Two bosons on a ring with a lattice of three wells

Two bosons (ħ = m = 1) move in the continuum on a ring of circumference 12, with −6 ≤ x ≤ 6, in the potential v(x) = −0.2 cos(πx/2). They have the Rydberg-dressed repulsion w(r) = 2/[1 + (r/2)⁶] along the chord r = (12/π)|sin(πΔx/12)|. E is the lowest level without flux. What does a flux Φ of half a quantum do?

Bounds, including those on w and one-particle levels, are rounded outwards (lower ones down, upper ones up). Gaps come from the printed numbers.

The lowest one-particle levels are:
Φ | orbital | free wavenumber | energy to first order in v | certified at least
0 | 1 | 0 | 0 + 0 | −0.017
0 | 2, 3 | ±(1/6)π | 0.137 + 0 ± 0 | 0.109, 0.109
0 | 4, 5 | ±(1/3)π | 0.548 + 0 ± 0 | 0.567, 0.567
½ | 1, 2 | ±(1/12)π | 0.034 + 0 ± 0 | 0.016, 0.016
Dropping w gives E ≥ −2 × 0.017 = −0.034, and w ≥ w(12/π) ≥ 0.040 raises that to 0.006.

A preliminary trial state gives E ≤ 0.17. Bazley's inequality w ≥ P[P(w + c)⁻¹P]⁻¹P − c holds for any projection P and shift c > 0. If P keeps the orbital products with energy under the cutoff 0.17 + c, all others stay at or above 0.17, and a finite matrix gives the bound. For the orbitals (1,1) alone, ⟨w⟩ ≈ 0.760 would become 1/1.662 − 0.3 ≈ 0.302 at c = 0.3. The cutoff 0.47 keeps six states and gives 0.159.

Rayleigh–Ritz gives upper bounds, and gaps are relative to w's effect, 0.201.
c | cutoff | states | lower | upper | gap | time
0.3 | 0.47 | 6 | 0.159 | 0.193 | 17% | 20 ms
1 | 1.17 | 15 | 0.1662 | 0.1693 | 1.5% | 20 ms
3 | 3.17 | 38 | 0.16742 | 0.16756 | 0.070% | 30 ms
10 | 10.17 | 127 | 0.1674651 | 0.1674676 | 0.0012% | 40 ms
So 0.1674651 ≤ E ≤ 0.1674676.

The same method encloses the other state.
state | bound without w | main orbitals and weight | lower | upper | minus E
lowest level at Φ = ½ | 0.032 | degenerate | 0.2303906 | 0.2303932 | [0.0629230, 0.0629281]
The flux raises the ground state by between 0.0629230 and 0.0629281.

Other repulsions give:
w | ground state at Φ = 0 | at Φ = ½ | shift
0.2/[1 + (r/2)⁶] | [0.02444, 0.02445] | [0.08772, 0.08773] | [0.06327, 0.06329]
0.5/[1 + (r/2)⁶] | [0.06875, 0.06876] | [0.13067, 0.13068] | [0.06191, 0.06193]
1/[1 + (r/2)⁶] | [0.11092, 0.11093] | [0.17290, 0.17291] | [0.06197, 0.06199]
3/[1 + (r/2)⁶] | [0.21279, 0.21280] | [0.27643, 0.27644] | [0.06363, 0.06365]